Ground state of 28 particles with the inverse-cube repulsion 1/r³ in a 2D harmonic trap

28 identical classical particles move in 2 dimensions, each with the energy U = ρ²/2 at distance ρ from the centre. Each of the 378 pairs adds v = 1/r³, with r the straight-line distance. Enclose the lowest energy E₀ over all configurations.

Bounds are rounded outwards (lower ones down, upper ones up). Gaps come from the printed bounds.

The tangent in r² at r = 2.43 gives v ≥ 0.17422 − 0.017704r² (rounded outwards). As Σ_pairs r² ≤ 28 Σρ², each particle is left with U − 0.495712ρ² ≥ 0, and E₀ ≥ 65.8. A regular 28-gon at ρ = 3.18 has the distances 0.712, 1.415, 2.101, 2.76, 3.384, 3.965, 4.497, 4.972, 5.385, 5.73, 6.003, 6.201, 6.32, 6.36. Unrounded, they give v = 2.77, 0.353, 0.108, 0.0476, 0.0258, 0.0160, 0.0110, 0.00813, 0.00640, 0.00531, 0.00462, 0.00419, 0.00396, 0.00389, with U = 5.0562, so E₀ ≤ 236.

The best of 600 numerical descents (2 mirror lines), with its particles grouped by ρ, and with distances and energies from the unrounded positions:
particles | ρ | azimuths φ (°) | nearest r | ΣU | Σv within
4 | 0.68 to 0.81 | 25 115 205 295 | 1.062 | 1.1274 | 3.9673
10 | 1.61 to 1.88 | 25 62 98 133 168 205 242 278 313 348 | 1.09 to 1.13 | 15.7098 | 9.1743
14 | 2.78 to 3.05 | 0 25 50 76 102 128 154 180 205 230 256 282 308 334 | 1.16 to 1.25 | 59.1599 | 7.8702
Pairs between rows add 11.1644 (1 with 2), 2.6823 (1 with 3), 15.8062 (2 with 3). The total, verified and rounded up, gives E₀ ≤ 126.67.

Let K(x, x′) = Σ_m K_m(ρ, ρ′) cos m(φ − φ′). If each K_m is a positive semidefinite form in a few functions of ρ, then Σ_ij K, with i = j included, is a sum of squares. Subtracting it and sharing the one-body terms among the pairs gives E₀ ≥ 378 min [v − 2K(x, x′) + W(x) + W(x′)] with W = [U − K(x, x)]/27. With functions adapted to the trial configuration above, a semidefinite program picks K at sampled positions, and the minimum is then bounded rigorously on small cells, and far out by the growth of U. Its dual, the relaxed optimum, is a pair distribution that no configuration need have. The table gives its (uncertified) particle count and mean ρ in zones cut midway between the rows above. Gaps are relative to 28a|v′(a)| = 56.7, with a = 1.14 the median nearest distance.
functions for m = 0, 1, … | relaxed optimum | lower bound | gap | seconds
4 2 2 1 1 | 5.96 at 0.76, 17.09 at 1.9, 4.95 at 2.86 | 96.0 | 54% | 4.7
5 3 3 2 2 1 1 1 | 6.45 at 0.92, 10.59 at 1.89, 10.96 at 2.71 | 111.0 | 28% | 6.0
6 5 4 4 3 3 3 2 2 1 1 1 | 3.55 at 0.69, 10.46 at 1.65, 13.99 at 2.81 | 122.78 | 6.9% | 8.1
8 7 6 6 6 5 5 4 4 3 3 2 2 2 1 1 1 1 | 4.92 at 0.83, 9.58 at 1.83, 13.5 at 2.91 | 125.93 | 1.3% | 17
11 9 9 8 8 8 7 7 6 6 5 5 4 4 4 3 3 3 2 2 2 1 1 1 | 4.15 at 0.77, 9.98 at 1.78, 13.87 at 2.9 | 126.27 | 0.71% | 48

A harmonic costs nothing on a thin ring where its own sum vanishes. On the trial's largest row, the unrounded angles give Σ_ij cos m(φ − φ′) = 0, 0.02, 0, 0.01, 0, 0.02, 0, 0.03, 0, 0.07, 0, 0.65, 0, 193.78 for m = 1 to 14. Of the best kernel's gap of 0.40 (with shares from unrounded values), 14% is the trial's Σ_ij K. Passing from sampled positions to whole cells loses 58%, and the rest is pairs above the minimum.

The number n of particles with ρ < 2.3125 is 14 in the trial and 14.13 in the best kernel's relaxed optimum. Once n is fixed, pairs with two, one or no particles there can have separate minima. For n = 14 a new kernel gives 91 × 0.33387 + 196 × 0.33413 + 91 × 0.33475 ≥ 126.33. One more kernel is made for n = 0 to 13 together and one for n = 15 to 28 together (97 s in all), and each n takes the best bound from any kernel, the earlier ones included:
n | E, at least
0 to 8 | 126.72
9 | 126.65
10 | 126.58
11 | 126.51
12 | 126.43
13 | 126.36
14 | 126.33
15 | 126.35
16 | 126.39
17 | 126.43
18 | 126.47
19 | 126.51
20 | 126.55
21 | 126.59
22 | 126.63
23 to 28 | 126.68
Bounds above 126.67 rule out all but n = 9 to 22 for a ground state. In all, 126.33 ≤ E₀ ≤ 126.67, a gap of 0.60% against the tangent's 107%.